Anticommuting sets for a multi-spin Ising model in a transverse field on an infinite decorated chain of four sites per cell

Each site has a spin ½ with Pauli matrices X, Y, Z, and a string is a product of these. H is the sum of h over all shifts of the site numbers by multiples of 4. Enclose the ground-state energy per cell, e₀, for
  (a) h = −3Z₃Z₄Z₆Z₈ − 2Z₄Z₅Z₈ − 4X₁ − X₂ − X₃ − X₄
  (b) h = −Z₃Z₄Z₆Z₈ − Z₄Z₅Z₈ − X₁ − X₂ − X₃ − X₄
  (c) h = Z₃Z₄Z₆Z₈ + 3Z₄Z₅Z₈ − X₁ − 2X₂ − X₃ − 3X₄

Bounds are rounded outwards (lower ones down, upper ones up). Percentages come from the rounded numbers as printed.

(a) Giving each term its own lowest eigenvalue, e₀ ≥ −12. After averaging the state over shifts, a string and its shifts have the same mean. These terms anticommute:
  Z₃Z₄Z₆Z₈ with X₃, X₄, X₆, X₈
  Z₄Z₅Z₈ with X₄, X₅, X₈
A sum Σ aP of mutually anticommuting strings squares to Σ a², so it is at least −√(Σ a²). Splitting the terms into such groups,
  −X₄ − 3Z₃Z₄Z₆Z₈ ≥ −√(1 + 9) = −√10
  −4X₅ − 2Z₄Z₅Z₈ ≥ −√(16 + 4) = −2√5
  −X₂ − X₃ ≥ −2 (term by term)
and e₀ ≥ −2 − 2√5 − √10 ≥ −9.6345.

Putting a = ⟨P⟩ gives Σ⟨P⟩² ≤ 1 on any such set. These inequalities can be added with weights, even where the sets overlap. The weighted sets
  3 × {Z₄Z₅Z₈, X₅}
  1 × {Z₃Z₄Z₆Z₈, X₃}
  1 × {Z₃Z₄Z₆Z₈, X₄}
  1 × {Z₃Z₄Z₆Z₈, X₆}
add up to 3⟨Z₃Z₄Z₆Z₈⟩² + 3⟨Z₄Z₅Z₈⟩² + 3⟨X₁⟩² + ⟨X₂⟩² + ⟨X₃⟩² + ⟨X₄⟩² ≤ 6. By Cauchy–Schwarz, with each squared coupling divided by its coefficient in that sum,
  ⟨h⟩² ≤ 6·(9/3 + 4/3 + 16/3 + 1 + 1 + 1) = 76,
so e₀ ≥ −2√19 ≥ −8.7178.

For an upper bound, start from the state with X₁ = X₂ = X₃ = X₄ = 1, repeated every four sites. With c = cos θ and s = sin θ, U = exp(iθG/2) has U†PU = cP + i·sPG if P anticommutes with G. Apply U, with all its repeats, in turn for
  G = Z₃Z₄Y₆Z₈, c₁ = 4/5, s₁ = 3/5
  G = Z₄Y₅Z₈, c₂ = 12/13, s₂ = 5/13
Only products of the fixed strings have nonzero means in the starting state, so ⟨Z₃Z₄Z₆Z₈⟩ = s₁ = 3/5, ⟨Z₄Z₅Z₈⟩ = s₂ = 5/13, ⟨X₁⟩ = c₂ = 12/13, ⟨X₂⟩ = ⟨X₃⟩ = c₁ = 4/5, ⟨X₄⟩ = c₁²c₂² = 2304/4225. This gives ⟨h⟩ = −3·(3/5) − 2·(5/13) − 4·(12/13) − 4/5 − 4/5 − 2304/4225 ≤ −8.4068.

Hence −8.7178 ≤ e₀ ≤ −8.4068, a gap of 3.7% of the trial energy's depth below the spectrum's mean (at 0). A ring of 12 sites gives −8.451 (uncertified).

(b) Term by term, e₀ ≥ −6. Grouping the terms,
  −X₃ − Z₃Z₄Z₆Z₈ ≥ −√(1 + 1) = −√2
  −X₄ − Z₄Z₅Z₈ ≥ −√(1 + 1) = −√2
  −X₁ − X₂ ≥ −2 (term by term)
and e₀ ≥ −2 − 2√2 ≥ −4.8285.

The weighted sets
  1 × {Z₄Z₅Z₈, X₄}
  1 × {Z₄Z₅Z₈, X₅}
  1 × {Z₃Z₄Z₆Z₈, X₃}
  1 × {Z₃Z₄Z₆Z₈, X₆}
add up to 2⟨Z₃Z₄Z₆Z₈⟩² + 2⟨Z₄Z₅Z₈⟩² + ⟨X₁⟩² + ⟨X₂⟩² + ⟨X₃⟩² + ⟨X₄⟩² ≤ 4. By Cauchy–Schwarz,
  ⟨h⟩² ≤ 4·(1/2 + 1/2 + 1 + 1 + 1 + 1) = 20,
so e₀ ≥ −2√5 ≥ −4.4722.

For an upper bound, start from the state with X₁ = X₂ = X₃ = X₄ = 1, repeated every four sites. Apply U, with all its repeats, in turn for
  G = Z₄Y₅Z₈, c₁ = 24/25, s₁ = 7/25
  G = Y₃Z₄Z₆Z₈, c₂ = 24/25, s₂ = 7/25
Then ⟨Z₃Z₄Z₆Z₈⟩ = s₂ = 7/25, ⟨Z₄Z₅Z₈⟩ = s₁ = 7/25, ⟨X₁⟩ = c₁ = 24/25, ⟨X₂⟩ = ⟨X₃⟩ = c₂ = 24/25, ⟨X₄⟩ = c₁²c₂² = 331776/390625. This gives ⟨h⟩ = −7/25 − 7/25 − 24/25 − 24/25 − 24/25 − 331776/390625 ≤ −4.2893.

Hence −4.4722 ≤ e₀ ≤ −4.2893, a gap of 4.3% of the trial energy's depth below the spectrum's mean (at 0). A ring of 12 sites gives −4.304.

(c) Term by term, e₀ ≥ −11. Grouping the terms,
  −3X₄ + 3Z₄Z₅Z₈ ≥ −√(9 + 9) = −3√2
  −2X₆ + Z₃Z₄Z₆Z₈ ≥ −√(4 + 1) = −√5
  −X₁ − X₃ ≥ −2 (term by term)
and e₀ ≥ −2 − 3√2 − √5 ≥ −8.4788.

The weighted sets
  7 × {Z₄Z₅Z₈, X₄}
  2 × {Z₄Z₅Z₈, X₅}
  2 × {Z₃Z₄Z₆Z₈, X₃}
  4 × {Z₃Z₄Z₆Z₈, X₆}
add up to 6⟨Z₃Z₄Z₆Z₈⟩² + 9⟨Z₄Z₅Z₈⟩² + 2⟨X₁⟩² + 4⟨X₂⟩² + 2⟨X₃⟩² + 7⟨X₄⟩² ≤ 15. By Cauchy–Schwarz,
  ⟨h⟩² ≤ 15·(1/6 + 9/9 + 1/2 + 4/4 + 1/2 + 9/7) = 935/14,
so e₀ ≥ −8.1723.

For an upper bound, start from the state with X₁ = X₂ = X₃ = X₄ = 1, repeated every four sites. Apply U, with all its repeats, for
  G = Z₄Y₅Z₈, c₁ = 12/13, s₁ = −5/13
Then ⟨Z₃Z₄Z₆Z₈⟩ = 0, ⟨Z₄Z₅Z₈⟩ = s₁ = −5/13, ⟨X₁⟩ = c₁ = 12/13, ⟨X₂⟩ = ⟨X₃⟩ = 1, ⟨X₄⟩ = c₁² = 144/169. This gives ⟨h⟩ = 3·(−5/13) − 12/13 − 2 − 1 − 3·(144/169) = −1290/169 ≤ −7.6331.

Hence −8.1723 ≤ e₀ ≤ −7.6331, a gap of 7.1% of the trial energy's depth below the spectrum's mean (at 0). A ring of 12 sites gives −7.743.